Heisenberg network of five spins with a mode that stretches one bond

With Pauli matrices X, Y, Z, and no cut-off on the quanta, whose energy is the unit,
H = h + a†a + gV(a + a†), g = 0.6,
h = Z₁ + Z₂ + Z₃ + Z₄ + Z₅ + 0.5(X₁X₂ + Y₁Y₂ + Z₁Z₂ + X₂X₃ + Y₂Y₃ + Z₂Z₃ + X₂X₄ + Y₂Y₄ + Z₂Z₄ + X₂X₅ + Y₂Y₅ + Z₂Z₅ + X₄X₅ + Y₄Y₅ + Z₄Z₅),
V = X₂X₅ + Y₂Y₅ + Z₂Z₅.
Enclose the lowest energy E.

Bounds, which may include a small safety margin, are rounded outwards (lower ones down, upper ones up). Gaps come from the printed numbers.

h has the lowest level −5.500. With |A|² = A†A, dropping |a + gV|² leaves h − 0.36V² ≥ −8.179, where
V² = 3 − 2(X₂X₅ + Y₂Y₅ + Z₂Z₅).
The bound ignores the commutators
C = [h, V] = −i(X₁Y₂Z₅ − X₁Z₂Y₅ − Y₁X₂Z₅ + Y₁Z₂X₅ + Z₁X₂Y₅ − Z₁Y₂X₅ − X₂Y₃Z₅ + X₂Z₃Y₅ + Y₂X₃Z₅ − Y₂Z₃X₅ − Z₂X₃Y₅ + Z₂Y₃X₅),
D = [V, C] = −4(X₁X₂ + Y₁Y₂ + Z₁Z₂ − X₁X₅ − Y₁Y₅ − Z₁Z₅ + X₂X₃ + Y₂Y₃ + Z₂Z₃ − X₃X₅ − Y₃Y₅ − Z₃Z₅),
C†C = 12 − 2(X₁X₂ + Y₁Y₂ + Z₁Z₂ + X₁X₅ + Y₁Y₅ + Z₁Z₅ + X₂X₃ + Y₂Y₃ + Z₂Z₃ + X₃X₅ + Y₃Y₅ + Z₃Z₅) + 4(X₁X₃ + Y₁Y₃ + Z₁Z₃ − X₂X₅ − Y₂Y₅ − Z₂Z₅) − 4(X₁X₂X₃X₅ + Y₁Y₂Y₃Y₅ + Z₁Z₂Z₃Z₅) − 2(X₁X₂Y₃Y₅ + X₁X₂Z₃Z₅ + X₁Y₂Y₃X₅ + X₁Z₂Z₃X₅ + Y₁X₂X₃Y₅ + Y₁Y₂X₃X₅ + Y₁Y₂Z₃Z₅ + Y₁Z₂Z₃Y₅ + Z₁X₂X₃Z₅ + Z₁Y₂Y₃Z₅ + Z₁Z₂X₃X₅ + Z₁Z₂Y₃Y₅).

Eigenstates have ⟨[H, Va]⟩ = ⟨(C − V)a − gV²⟩ = 0. Adding cg times this and its adjoint turns the square into |a + g(1 − c)V − gcC|², and leaves h − g²[(1 + c²)V² − c(1 − c)D + c²C†C]. Its lowest level, a lower bound on E for any c, is at least −8.067 at c = 0.03, −8.019 at 0.05, −7.997 at 0.1, −8.106 at 0.15 and −8.334 at 0.2 (near the best of eleven values tried, 20 ms in all). For c = 0.1 the operator is
h − 0.3636V² + 0.0324D − 0.0036C†C = −1.134 + Z₁ + Z₂ + Z₃ + Z₄ + Z₅ + 0.3776(X₁X₂ + Y₁Y₂ + Z₁Z₂ + X₂X₃ + Y₂Y₃ + Z₂Z₃) − 0.0144(X₁X₃ + Y₁Y₃ + Z₁Z₃) + 0.1368(X₁X₅ + Y₁Y₅ + Z₁Z₅ + X₃X₅ + Y₃Y₅ + Z₃Z₅) + 0.5(X₂X₄ + Y₂Y₄ + Z₂Z₄ + X₄X₅ + Y₄Y₅ + Z₄Z₅) + 1.2416(X₂X₅ + Y₂Y₅ + Z₂Z₅) + 0.0144(X₁X₂X₃X₅ + Y₁Y₂Y₃Y₅ + Z₁Z₂Z₃Z₅) + 0.0072(X₁X₂Y₃Y₅ + X₁X₂Z₃Z₅ + X₁Y₂Y₃X₅ + X₁Z₂Z₃X₅ + Y₁X₂X₃Y₅ + Y₁Y₂X₃X₅ + Y₁Y₂Z₃Z₅ + Y₁Z₂Z₃Y₅ + Z₁X₂X₃Z₅ + Z₁Y₂Y₃Z₅ + Z₁Z₂X₃X₅ + Z₁Z₂Y₃Y₅).

The adiabatic bound works with the coordinate q = (a + a†)/2 instead. The zero-point energy of an oscillator of frequency κ gives a†a ≥ (1 − κ²)q² − (1 − κ)/2, and what is left can be minimized at each q. The lowest level of h + 1.2qV is concave in q, so it lies above its chords, and its slope is at most 3.6 in size. At q = −2.4, −2, …, 2.4 it is at least −7.091, −6.631, −6.181, −5.752, −5.376, −5.169, −5.501, −6.488, −7.745, −9.092, −10.476, −11.88, −13.293. With κ = 0.1 the worst piece is −4.86 − 3.51q + 0.99q² − 0.45, at q ≈ 1.773, so E ≥ −8.422. A finer and wider grid gives −8.420 at κ = 0.1, and a coherent state at q = 1.8 gives E ≤ −7.935.

Ritz gives −6.387 with 1 quantum, −6.985 with 2, −7.617 with 4, −7.932 with 8 and −7.9502534 with 16. From below, E ≥ x if every 32×32 pivot Fₙ = h + n − x − (n + 1)g²VFₙ₊₁⁻¹V is positive, where a completed square shows Fₙ ≥ n/2 for large n. With that and Ritz at 30 quanta, E is in [−7.9502540, −7.9502539] (90 ms). Relative to the shift from h's level (≈ 2.45) the gaps are 9.3% (square), 1.9% (commutator) and 19% (adiabatic).

uncertified means | h | V² | D | C†C
lowest level at c = 0 | −5.20 | 8.26 | 12.75 | 31.85
at c = 0.1 | −4.92 | 8.79 | 7.06 | 31.95
Ritz state, with ⟨a†a⟩ ≈ 3.0 | −4.89 | 8.81 | 6.65 | 31.99

As g varies, with the lower bounds on the left:
g | square | commutator (c) | adiabatic (κ) | E | coherent state
0.15 | −5.639 | −5.601 (0.15) | −5.783 (0.7) | [−5.581, −5.580] | −5.558
0.3 | −6.086 | −5.957 (0.15) | −6.253 (0.35) | [−5.903, −5.902] | −5.852
0.45 | −6.915 | −6.729 (0.1) | −7.101 (0.15) | [−6.668, −6.667] | −6.638
0.6 | −8.179 | −7.997 (0.1) | −8.420 (0.1) | [−7.951, −7.950] | −7.935
0.9 | −12.038 | −11.911 (0.05) | −12.379 (0.05) | [−11.889, −11.888] | −11.885
1.2 | −17.613 | −17.530 (0.03) | −18.016 (0) | [−17.517, −17.516] | −17.506